Proving Temple's hypothesis for ¹A₁′, ³E₁′ and ¹E₁′ in He₅⁸⁺ (regular pentagon, R = 1.25 bohr)

Two electrons move in the continuum around fixed nuclei: He(1), He(2), He(3), He(4) and He(5) go round a regular pentagon of side R, where R = 1.25. In atomic units Ĥ = h₁ + h₂ + 1/r₁₂, with h = −∇²/2 − 2/r_He(1) − 2/r_He(2) − 2/r_He(3) − 2/r_He(4) − 2/r_He(5). Energies omit the nuclear repulsion, 5·4/1.25 + 5·4/2.0225 ≈ 25.889. The point group is D5h, with He(1) at (1.06, 0, 0) and the others placed by symmetry. In each of the sectors ¹A₁′ (totally symmetric), ³E₁′ (transforming like x) and ¹E₁′, the levels are E₀ ≤ E₁ ≤ …, with each multiplet counted once. How much repulsion must a bound on E₁ keep for Temple's inequality to bound E₀?

Bounds are rounded outwards (lower ones and ρ down, upper ones up). Gaps and widths come from the printed numbers, and the gaps are rounded up.

For a normalized ψ of K symmetrized correlated Gaussians, λ = ⟨Ĥ⟩ is an upper bound and r = (Ĥ − λ)ψ is the residual. If λ < ρ ≤ E₁, then (Ĥ − E₀)(Ĥ − ρ) ≥ 0, which gives Temple's E₀ ≥ λ − ‖r‖²/(ρ − λ). Even with half its kinetic energy, h is certified to stay above −10.9. So with T the electrons' kinetic energy and any s > 0, Ĥ + c ≥ (T + s)/2 for c = 21.8 + s/2. Dividing the product by Ĥ + c discounts the residual's short wavelengths, and gives the weighted bound E₀ ≥ λ − μ(ρ + c)/(ρ − λ) for a certified μ ≥ 2⟨r|(T + s)⁻¹|r⟩. Both norms are rounded up far enough to cover the rounding of λ.

The states of h below −3.4 are counted by the eigenvalues above 1 of its Birman–Schwinger kernel. Expanding that in 1425 Sturmians, with a bound on the rest, shows that eigenvalue number 15 is at most 0.938, so there are only 14: 3×a₁′ + 2×e₁′ + 2×e₂′ + a₂″ + e₁″. Gaussian orbitals |i⟩ approximate those, and a₂″ + 2×a₁′ + e₁′ + e₁″ + e₂′ more, marked °, allow for correlation. Bounds on their residuals prove h ≥ Σ eᵢ|i⟩⟨i| − 3.4(1 − P), where P projects on all 23. These are the main ones used below, with their radius about the centre of charge and their e:

orbital | √⟨r²⟩ | e
1a₁′ | 1.02 | −8.201
1e₁′ | 1.18 | −7.159
1e₂′ | 1.33 | −5.747
2a₁′ | 1.5 | −4.744
2e₁′ | 2.1 | −3.634
2e₂′ | 1.8 | −3.608
3e₁′° | 1.7 | −2.399
3e₂′° | 2.0 | −2.014

Without repulsion a configuration has its bare energy, the sum of its e. A state with an electron outside P is only known to lie above −8.201 − 3.4 = −11.601, a ceiling on every bound from these orbitals. Bazley's projection restores part of the repulsion: by Cauchy–Schwarz, 1/r₁₂ is at least the operator that is (Q r₁₂ Q)⁻¹ on a set Q of configurations and 0 elsewhere, so that replacement lowers every level. A bound is set either by an eigenvalue of the matrix inside Q or by something left outside. Q starts from the lowest two configurations. Each later step adds the lowest one outside if that holds the bound down, and otherwise the one that gains most at that step. The first few give a certificate: with their bare energies D on a diagonal and a rounded matrix M ≥ Q r₁₂ Q, completing squares in D + M⁻¹ − x leaves as many negative ones as there are eigenvalues below x. That is done with the exact M⁻¹ and shown rounded, without terms under 0.0005, and rounding M and x can leave it a little below the table's row for the same configurations. The conclusions use each table's last row, and not these short certificates. Each table also shows how far below λ the two bounds on E₀ fall with that ρ, rounded up.

¹A₁′ has 5·6/2 (a₁′⊗a₁′) + 3·4/2 (e₁′⊗e₁′) + 3·4/2 (e₂′⊗e₂′) + 2·3/2 (a₂″⊗a₂″) + 2·3/2 (e₁″⊗e₁″) = 33 configurations. With K = 128 (130 s), λ = −15.5192074, ‖r‖² = 0.123, s = 5, c = 24.3 and μ = 5.14×10⁻⁶.

added to Q | its bare energy | ρ set by | ρ | ρ − λ | Temple gap | weighted gap
nothing |  | (1e₁′)² | −14.318 | 1.2012074 | 0.103 | 0.0000428
(1a₁′)² | −8.201 − 8.201 = −16.402 | (1e₁′)² | −14.318 | 1.2012074 | 0.103 | 0.0000428
(1e₁′)² | −7.159 − 7.159 = −14.318 | Q's matrix | −13.551 | 1.9682074 | 0.0625 | 0.0000281
(1e₂′)² | −5.747 − 5.747 = −11.494 | Q's matrix | −13.497 | 2.0222074 | 0.0609 | 0.0000275
1e₁′ 2e₁′ | −7.159 − 3.634 = −10.793 | Q's matrix | −13.479 | 2.0402074 | 0.0603 | 0.0000273
(2a₁′)² | −4.744 − 4.744 = −9.488 | Q's matrix | −13.474 | 2.0452074 | 0.0602 | 0.0000273
1a₁′ 2a₁′ | −8.201 − 4.744 = −12.945 | Q's matrix | −13.470 | 2.0492074 | 0.0601 | 0.0000272
all 33 |  | Q's matrix | −13.431 | 2.0882074 | 0.0590 | 0.0000268

Dropping the repulsion already gives ρ > λ. For the first three, with x = −13.498:

rows of M | rows of M⁻¹, to four decimals | diagonal of D + M⁻¹ − x
1.330  −0.422  −0.056 | 0.8400  0.2648  0.0982 | −2.0640
−0.422  1.486  −0.397 | 0.2648  0.8058  0.2160 | −0.0142
−0.056  −0.397  1.550 | 0.0982  0.2160  0.7040 | 2.7080

The quadratic form is about 2.708(v₃ + 0.036v₁ + 0.080v₂)² − 2.068(v₁ − 0.124v₂)² + 0.0005v₂². Outside Q nothing is below 1a₁′ 2a₁′ at −12.945, so E₁ ≥ −13.498, against the table's −13.497.

³E₁′ has 5·3 (a₁′⊗e₁′) + 3·3 (e₁′⊗e₂′) + 3·2/2 (e₂′⊗e₂′) + 2·2 (a₂″⊗e₁″) = 31 configurations. With K = 128 (120 s), λ = −14.7310623, ‖r‖² = 0.185, s = 5, c = 24.3 and μ = 1.40×10⁻⁵.

added to Q | its bare energy | ρ set by | ρ | ρ − λ | Temple gap | weighted gap
nothing |  | 1e₁′ 1e₂′ | −12.906 | 1.8250623 | 0.102 | 0.0000875
1a₁′ 1e₁′ | −8.201 − 7.159 = −15.360 | 1e₁′ 1e₂′ | −12.906 | 1.8250623 | 0.102 | 0.0000875
1e₁′ 1e₂′ | −7.159 − 5.747 = −12.906 | Q's matrix | −12.284 | 2.4470623 | 0.0757 | 0.0000688
1e₂′ 2e₂′ | −5.747 − 3.608 = −9.355 | Q's matrix | −12.265 | 2.4660623 | 0.0751 | 0.0000684
1e₂′ 3e₂′° | −5.747 − 2.014 = −7.761 | Q's matrix | −12.258 | 2.4730623 | 0.0749 | 0.0000682
1e₂′ 2e₁′ | −5.747 − 3.634 = −9.381 | Q's matrix | −12.253 | 2.4780623 | 0.0747 | 0.0000681
1e₂′ 3e₁′° | −5.747 − 2.399 = −8.146 | Q's matrix | −12.250 | 2.4810623 | 0.0746 | 0.0000680
all 31 |  | Q's matrix | −12.245 | 2.4860623 | 0.0745 | 0.0000679

Dropping the repulsion already gives ρ > λ. For the first three, with x = −12.266:

rows of M | rows of M⁻¹, to four decimals | diagonal of D + M⁻¹ − x
1.741  −0.285  −0.026 | 0.5921  0.1062  0.0244 | −2.5019
−0.285  1.664  −0.327 | 0.1062  0.6394  0.1030 | −0.0006
−0.026  −0.327  2.057 | 0.0244  0.1030  0.5028 | 3.4138

The quadratic form is about 3.414(v₃ + 0.007v₁ + 0.030v₂)² − 2.502(v₁ − 0.042v₂)² + 0.0007v₂². Outside Q nothing is below 1e₁′ 2a₁′ at −11.903, so E₁ ≥ −12.266, against the table's −12.265.

¹E₁′ has 5·3 (a₁′⊗e₁′) + 3·3 (e₁′⊗e₂′) + 3·4/2 (e₂′⊗e₂′) + 2·2 (a₂″⊗e₁″) = 34 configurations. With K = 128 (120 s), λ = −14.311756, ‖r‖² = 0.208, s = 5, c = 24.3 and μ = 2.81×10⁻⁵.

added to Q | its bare energy | ρ set by | ρ | ρ − λ | Temple gap | weighted gap
nothing |  | 1e₁′ 1e₂′ | −12.906 | 1.405756 | 0.148 | 0.000228
1a₁′ 1e₁′ | −8.201 − 7.159 = −15.360 | 1e₁′ 1e₂′ | −12.906 | 1.405756 | 0.148 | 0.000228
1e₁′ 1e₂′ | −7.159 − 5.747 = −12.906 | Q's matrix | −12.210 | 2.101756 | 0.0990 | 0.000162
(1e₂′)² | −5.747 − 5.747 = −11.494 | Q's matrix | −12.189 | 2.122756 | 0.0980 | 0.000161
1e₂′ 2e₂′ | −5.747 − 3.608 = −9.355 | Q's matrix | −12.171 | 2.140756 | 0.0972 | 0.000160
1e₂′ 2e₁′ | −5.747 − 3.634 = −9.381 | Q's matrix | −12.165 | 2.146756 | 0.0969 | 0.000159
1e₂′ 3e₂′° | −5.747 − 2.014 = −7.761 | Q's matrix | −12.161 | 2.150756 | 0.0968 | 0.000159
all 34 |  | Q's matrix | −12.139 | 2.172756 | 0.0958 | 0.000158

Dropping the repulsion already gives ρ > λ. For the first three, with x = −12.19:

rows of M | rows of M⁻¹, to four decimals | diagonal of D + M⁻¹ − x
1.144  −0.376  −0.037 | 0.9547  0.2384  0.0694 | −2.2153
−0.376  1.609  −0.354 | 0.2384  0.7104  0.1509 | −0.0056
−0.037  −0.354  1.725 | 0.0694  0.1509  0.6122 | 1.3082

The quadratic form is about −2.215(v₁ − 0.108v₂ − 0.031v₃)² + 1.310(v₃ + 0.121v₂)² + 0.0009v₂². Outside Q nothing is below 1e₁′ 2a₁′ at −11.903, so E₁ ≥ −12.19, against the table's −12.189.

Below, E₀ is enclosed by λ and the smallest gap. Separate Ritz calculations bound E₁ from above. The width of E₀'s enclosure is given relative to the ionization energy (the ion's ground energy, from a separate trial function, less this level's upper bound: −8.200 + 15.519 = 7.319 for ¹A₁′, −8.200 + 14.731 = 6.531 for ³E₁′, −8.200 + 14.311 = 6.111 for ¹E₁′).

sector | leading configurations of E₀ → E₁ (uncertified) | E₀ | width | E₁ | E₁ − E₀
¹A₁′ | (1a₁′)² (97%) → (1e₁′)² (94%) | [−15.5192342, −15.5192074] | 0.00037% | [−13.431, −13.338] | [2.088, 2.182]
³E₁′ | 1a₁′ 1e₁′ (over 99%) → 1e₁′ 1e₂′ (99%) | [−14.7311302, −14.7310623] | 0.0010% | [−12.245, −12.203] | [2.486, 2.529]
¹E₁′ | 1a₁′ 1e₁′ (97%) → 1e₁′ 1e₂′ (90%) | [−14.311914, −14.311756] | 0.0026% | [−12.139, −12.026] | [2.172, 2.286]

The second Ritz value of ψ's Gaussians, −12.194 in ³E₁′, is above E₁ and would be a false ρ. The lowest triplet is ³E₁′, as the same methods give ³A₂′ ≥ −13.640, ³E₂′ ≥ −13.285, ³A₂″ ≥ −12.748 and at least −12.293 in every other sector.